8 to 28 fermions held together by springs and a Gaussian core in two dimensions

N identical fermions move in the two-dimensional continuum at zero total momentum, with H = Σpᵢ²/2m + Σv(rᵢⱼ) over all pairs and v(r) = r² + 8 exp(−(r/0.5)²). Units are ħ = m = 1. They have three spin states. Bound the bottom E of the spectrum when these hold 4 + 3 + 1, 7 + 3 + 1 or 21 + 6 + 1 particles.

Bounds are rounded outwards (lower ones down, upper ones up). Gaps come from the printed numbers.

Pairs. At zero total momentum H is the sum over pairs of ap² + v with a = 2/N (Hall–Post), so an even pair is above that operator's lowest even level, and an odd pair above its lowest odd one. Even pairs outnumber odd ones by at most Σ(column − row) over the Young diagram whose columns are the spin populations.
Stars. H is also half the sum, over each choice of a central particle, of the others moving independently around it in ap² + v with a = 1/(N − 1) (Lévy-Leblond). They must fill its levels by Pauli's rule. Let Fₙ be the sum of the lowest n states; labels such as 1p count the levels within a partial wave. A spin state with n particles then contributes [(N − n)Fₙ + nFₙ₋₁]/2.
Upper bounds come from determinants of oscillator orbitals, the lowest being exp(−r²/2s), filled in the order x, y, xx, xy, …. With Q quanta, their internal kinetic energy is (Q + (N − 1))/2s, and their potential energy is a sum of Talmi integrals Iₖ, the means of v in the densities r²ᵏ exp(−r²/2s). As v is convex in r², any tangent α + λr² lies below it, and that solvable problem bounds E from the same side (envelope theory).

N = 4 + 3 + 1. At a = 1/4 the even and odd levels are at least 2.236 and 2.538. The diagram gives −4, so at least 16 of the 28 pairs are odd, and E ≥ 12 × 2.236 + 16 × 2.538 ≥ 67.44. At a = 1/7 the lowest states are at or above 1.997 (1s), 2.164 (1p ×2) and 2.589 (1d ×2), so E ≥ 2 F₄ + 4.5 F₃ + 1.5 F₂ + 3.5 F₁ = 2 × 8.914 + 4.5 × 6.325 + 1.5 × 4.161 + 3.5 × 1.997 ≥ 59.52. The determinant has Q = 6 and ⟨H⟩ = 6.5/s + (83/8)I₀ + (117/8)I₁ − (3/8)I₂ + (27/8)I₃. At s = 0.4, I₀, I₁, … ≈ 2.7048, 2.0535, 2.5080, 3.2257, so ⟨H⟩ ≈ 16.250 + 68.041 and E ≤ 84.30. The tangent at r = 1.07 has α ≈ 0.45793 and λ ≈ 0.67171, so E ≥ 28α + 13√(16λ) ≥ 55.44.

N = 7 + 3 + 1. At a = 2/11 the even and odd levels are at least 2.094 and 2.310. The diagram gives −19, so at least 37 of the 55 pairs are odd, and E ≥ 18 × 2.094 + 37 × 2.310 ≥ 123.1. At a = 1/10 the lowest states are at or above 1.868 (1s), 1.983 (1p ×2), 2.292 (1d ×2) and 2.737 (1f ×2), so E ≥ 2 F₇ + 3.5 F₆ + 4 F₃ + 1.5 F₂ + 5 F₁ = 2 × 15.892 + 3.5 × 13.155 + 4 × 5.834 + 1.5 × 3.851 + 5 × 1.868 ≥ 116.2. The determinant has Q = 13 and ⟨H⟩ = 11.5/s + (113/8)I₀ + (67/2)I₁ − (123/8)I₂ + (57/2)I₃ − 12I₄ + (25/4)I₅. At s = 0.332, I₀, I₁, … ≈ 2.8522, 1.9265, 2.1557, 2.7008, 3.3322, 3.9874, so ⟨H⟩ ≈ 34.64 + 133.59 and E ≤ 168.3. The tangent at r = 1.08 has α ≈ 0.4267 and λ ≈ 0.6988, so E ≥ 55α + 23√(22λ) ≥ 113.6.

N = 21 + 6 + 1. At a = 1/14 the even and odd levels are at least 1.761 and 1.842. The diagram gives −217, so on average at least 297.5 of the 378 pairs are odd, and E ≥ 80.5 × 1.761 + 297.5 × 1.842 ≥ 689.7. At a = 1/27 the lowest states are at or above 1.591 (1s), 1.633 (1p ×2), 1.755 (1d ×2), 1.945 (1f ×2), 2.192 (1g ×2), 2.481 (1h ×2), 2.484 (2s), 2.526 (2p ×2), 2.644 (2d ×2), 2.802 (1i ×2), 2.827 (2f ×2) and 3.061 (2g ×2), so E ≥ 3.5 F₂₁ + 10.5 F₂₀ + 11 F₆ + 3 F₅ + 13.5 F₁ = 3.5 × 48.746 + 10.5 × 45.685 + 11 × 10.312 + 3 × 8.367 + 13.5 × 1.591 ≥ 810.3. The determinant has Q = 78 and ⟨H⟩ = 52.5/s + ⟨V⟩. At s = 0.203, ⟨H⟩ ≈ 258.62 + 935.11 and E ≤ 1193.8. The tangent at r = 1.1 has α ≈ 0.3694 and λ ≈ 0.7470, so E ≥ 378α + 105√(56λ) ≥ 818.7.

Summary. The first bound puts every pair in the even level. The gap is between the best lower bound and the upper one, relative to the trial state's kinetic energy.
N | no Pauli rule | parity | stars | envelope | upper bound | gap
4 + 3 + 1 | 62.60 | 67.44 | 59.52 | 55.44 | 84.30 | 104% (parity)
7 + 3 + 1 | 115.1 | 123.1 | 116.2 | 113.6 | 168.3 | 130% (parity)
21 + 6 + 1 | 665.6 | 689.7 | 810.3 | 818.7 | 1193.8 | 145% (envelope)